Exactly solvable pieces for the SU(4) Heisenberg model on the breathing pyrochlore lattice, J = (1, 3/4)

SU(4) spins, each with four colours, sit on the infinite breathing pyrochlore lattice. Its 3D cell has four sites (A1 to A4), and A2(0,0,1) is A2 shifted by (0,0,1) cells. Each cell's twelve bonds form two symmetry classes:
class 1, J₁ = 1: A1–A2, A1–A3, A1–A4, A2–A3, A2–A4, A3–A4 (making tetrahedra)
class 2, J₂ = 3/4: A1–A2(0,0,1), A1–A3(0,−1,0), A1–A4(−1,0,0), A2–A3(0,−1,−1), A2–A4(−1,0,−1), A3–A4(−1,1,0) (making tetrahedra)
H = Σ J Pᵢⱼ counts each bond once, and Pᵢⱼ swaps two sites' colours. Bound the ground-state energy per site, e.

Decimal bounds are rounded outwards (lower ones down, upper ones up). Gaps and percentages come from the printed numbers.

Let pₖ be the mean of ⟨P⟩ over class k. The classes have 3/2 and 3/2 bonds per site, so e = (3/2)p₁ + (9/8)p₂. An operator inequality on a small piece, averaged over its symmetry copies, constrains p₁ and p₂ in any state. Minimizing e under such constraints gives a lower bound. A piece's sites are numbered as listed. The sum C of all swaps within a set equals Σ (column − row) over the boxes of its Young diagram, which has at most four rows, and subsets' diagrams combine by the Littlewood–Richardson rule. Diagrams are given by row lengths, in the order of the C terms.

Single bonds allow −1 ≤ p₁, p₂ ≤ 1, so e ≥ −21/8, with the optimum p = (−1, −1).

Stars.
(a) On the four-arm star {A1, A2, A3, A4, A2(0,0,1)}, P₁₂+P₁₃+P₁₄+P₁₅ = C(1…5) − C(2…5) has minimum −3, at [2,1³] [2,1,1] (C = −5, −2), and next −2, for example at [2,2,1] [2,2] (C = −2, 0). Its bonds 1–2, 1–3, 1–4 (class 1) and 1–5 (class 2) give 3p₁ + p₂ ≥ −3, which the last optimum's −4 violates.
(b) On the six-arm star {A1, A2, A3, A4, A2(0,0,1), A3(0,−1,0), A4(−1,0,0)}, P₁₂+P₁₃+P₁₄+P₁₅+P₁₆+P₁₇ = C(1…7) − C(2…7) has minimum −3, at [2³,1] [2³] (C = −6, −3), [3,2,1,1] [3,2,1] (C = −3, 0) and [4,1³] [4,1,1] (C = 0, 3), and next −2. Its bonds 1–2, 1–3, 1–4 (class 1) and 1–5, 1–6, 1–7 (class 2) give 3p₁ + 3p₂ ≥ −3, which the last optimum's −6 violates.
By (a) and (b), e = (3/16)(3p₁ + p₂) + (5/16)(3p₁ + 3p₂) ≥ −9/16 − 15/16 = −3/2, now at p = (−1, 0).

Simplices gain nothing, as p = (−1, 0) still satisfies both inequalities kept for these pieces: 3p₂ ≥ −3, from equal weights on the triangle {A1, A2(0,0,1), A4(−1,0,0)}; and 3p₁ ≥ −3, from equal weights on the triangle {A1, A2, A4}.

Complete multipartite pieces gain nothing, as p = (−1, 0) still satisfies both inequalities kept for these pieces: 4p₁ ≥ −4, from equal weights on the square {A1, A2, A3, A4} (opposite corners first); and 4p₂ ≥ −4, from equal weights on the square {A1, A2(0,0,1), A3(0,−1,0), A4(−1,0,0)} (opposite corners first).

Pieces with weighted inner bonds gain nothing, as p = (−1, 0) still satisfies all 20 inequalities kept for these pieces, which aren't listed here.

Trial states give upper bounds.
A group of n sites, antisymmetrized in n colours, has P = −1 inside. Between groups of n and m sites with s colours in common, ⟨P⟩ = s/(nm).
Colour {A1, A3, A4} with 1,2,3 and {A2} with 4, and repeat in every cell. Then p₁ = (3 × (−1) + 3 × 0)/6 = −1/2 and p₂ = (3 × 0 + 3 × 1/3)/6 = 1/6, so e ≤ −9/16 = −0.5625.
Colour {A1, A2, A3, A4} with 1,2,3,4, and repeat in every cell. Then p₁ = −1 and p₂ = 1/4, so e ≤ −39/32 = −1.21875.
Random colours have e = 21/32, and the second state gains 15/8 on that.

Each row keeps the pieces above it, except in the last column. Gaps run from the exact fractions above to the −39/32 of the second state, relative to that gain.
pieces added | inequalities kept for these pieces (the strongest for each left side) | e ≥ | gap | e ≥ from these and single bonds
single bonds | 4 | −2.6250 | 75% | −2.6250
stars | 7 | −1.5000 | 15% | −1.5000
simplices | 2 | −1.5000 | 15% | −2.6250
complete multipartite pieces | 2 | −1.5000 | 15% | −2.6250
pieces with weighted inner bonds | 20 | −1.5000 | 15% | −2.6250
Of the inequalities kept in all rows together, 25 aren't printed above, as no bound in the table needs them.

So −1.5000 ≤ e ≤ −1.2187. The second state leaves slack 1/4 in (a) and 3/4 in (b). Multiplied by 3/16 and 5/16, that is 17% and 83% of the gap of 9/32. With e ≤ −39/32, single bonds and the lettered inequalities force p₁ ≤ −0.250; −0.750 ≤ p₂ ≤ 0.250. Separable pairs have p₁ ≥ 0, so there are entangled bonds in class 1.

Varying J₂ alone needs no new inequality. The bound is then a broken line:
J₂ | optimal p | e ≥
0 to 1 | (−1, 0) | −3/2
1 to 2 | (0, −1) | −(3/2)J₂